Jaynes–Cummings–Hubbard model on the ABAB chain at filling 2

Each site of the infinite ABAB chain (sites of two types alternate) holds any number of photons a, and one two-level atom with lowering operator σ, so that n = a†a + σ†σ counts excitations. An A site (1/2 of all) has 2 neighbours, and a B site has 2 neighbours.
H = −Σ_⟨ij⟩ K_ij + Σ u_i, with K_ij = a_i†a_j + h.c. and u = −40(a†σ + σ†a), to which B sites add 3n.
Bound e, the lowest energy per site at mean density ⟨n⟩ = 2.

Bounds and percentage ranges are rounded outwards (lower ends down, upper ends up), and the tail's coefficients down. Gaps and other percentages come from the printed numbers.

Anderson's bound writes H as a sum of overlapping cluster Hamiltonians h, each at least its lowest level. A chemical potential handles the density: replacing u by v = u + 14.2n shifts e by 28.4. Each h conserves N = Σ n, so small N can be diagonalized (levels at or near the minimum are rounded down, to certified floors). For the tail of large N, h is bounded by a sum of one-site floors, since ±K_ij ≤ n_i + n_j, and a tangent to the lower polariton, −40√n, gives u ≥ −165/4 − (320/33)n before the shift on B.
A bond, from A to B, has h = −K₁₂ + ½v₁ + ½v₂. For N = 0…7 the lowest levels are 0, −13.057, −24.426, −26.465, −27.3064, −27.282, −26.614, −25.459, and none is below −23.919 from there to N = 11. For whole n the floor is (413/330)n − 20.625 ≥ 1.2n − 20.625 on A and (454/165)n − 20.625 ≥ 1.2n − 20.625 on B, so h ≥ 1.2N − 41.25, which is at least −26.85 from N = 12 on. So e ≥ −28.4 − 27.3064 ≥ −55.707.

For the star of bonds around a B site, let h be u + 14.67n at the centre, plus the mean of u + 14.67n − 2K over its 2 neighbours. For N = 0…10 the lowest levels are 0, −22.392, −35.19, −47.836, −50.049, −51.564, −52.2692, −52.27, −51.74, −50.77, −49.434, and none is below −47.790 from there to N = 20. For whole n the floor is 5.973n − 41.25 ≥ 1.46n − 41.25 on the centre and 1.4865n − 20.625 ≥ 1.46n − 20.625 on each of 2 tips, so h ≥ 1.46N − 82.5, which is at least −51.84 from N = 21 on. The stars add up to H with u replaced by u + 14.67n, so e ≥ −29.34 + 1/2 × (−52.27) ≥ −55.475.

Trial states bound e from above. The best Gutzwiller product of one-site states that was found has probabilities P(0), P(1), … ≈ <0.001, 0.112, 0.528, 0.302, 0.054, 0.004, <0.001, … with |⟨a⟩| = 1.20 and |⟨σ⟩| = 0.40 on A, and 0.002, 0.421, 0.471, 0.097, 0.008, 0.001, <0.001, … with |⟨a⟩| = 0.95 and |⟨σ⟩| = 0.36 on B. From its unrounded amplitudes, on-site energy −52.8945 and hopping −2.283 give e ≤ −55.177. Products of clusters of 2 sites, holding 1/2 of the bonds, give −55.233. Matrix-product states of bond dimension 2, 4, 8 and 12 give −55.312, −55.339, −55.340 and −55.341.

In the table, a cluster's bonds first have equal weights within a class, each with its share of its ends. Then each u, n and bond gets its own weight. The chemical potential is optimized for every entry. Sectors up to the listed N are certified one by one, on symmetric states, which hold the lowest level by Perron–Frobenius. An asterisk means that the tail's floor is reached, so a higher N could do better. Gaps from the reweighted bounds to −55.341 are relative to T = 2.36, the size of the hopping energy in the matrix-product state.
clusters | sites | N ≤ | states in the largest sector | e ≥ (equal) | e ≥ (reweighted) | gap | seconds
bonds | 2 | 18 | 72 | −55.707 | −55.707 | 16% | 0.1
stars | 3, 3 | 23 | 1082 | −55.505 | −55.475 | 5.7% | 2
4 consecutive sites | 4 | 30 | 72160 | −55.457 | −55.440* | 4.2% | 52

For the 4 consecutive sites, leaving the weights of n, of u or of the bonds unoptimized gives −55.453, −55.453 or −55.453. With all weights free, also making equivalent sites agree on every P(n) up to n = 5 gives −55.436. Thus −55.436 ≤ e ≤ −55.341, and the Gutzwiller bound is too high by 6.9% to 11% of T.

With the hopping scaled by s, using reweighted stars:
s | e ≥ | Gutzwiller e ≤
1/4 | −53.823 | −53.707
1/2 | −54.313 | −54.123
3/4 | −54.875 | −54.625
5/4 | −56.102 | −55.762
3/2 | −56.748 | −56.371
2 | −58.081 | −57.637
As e is concave in s, the true hopping energy at s = 1 is at least (−58.081 + 55.341)/1 = −2.74 and at most (−55.341 + 54.313)/0.5 = −2.056.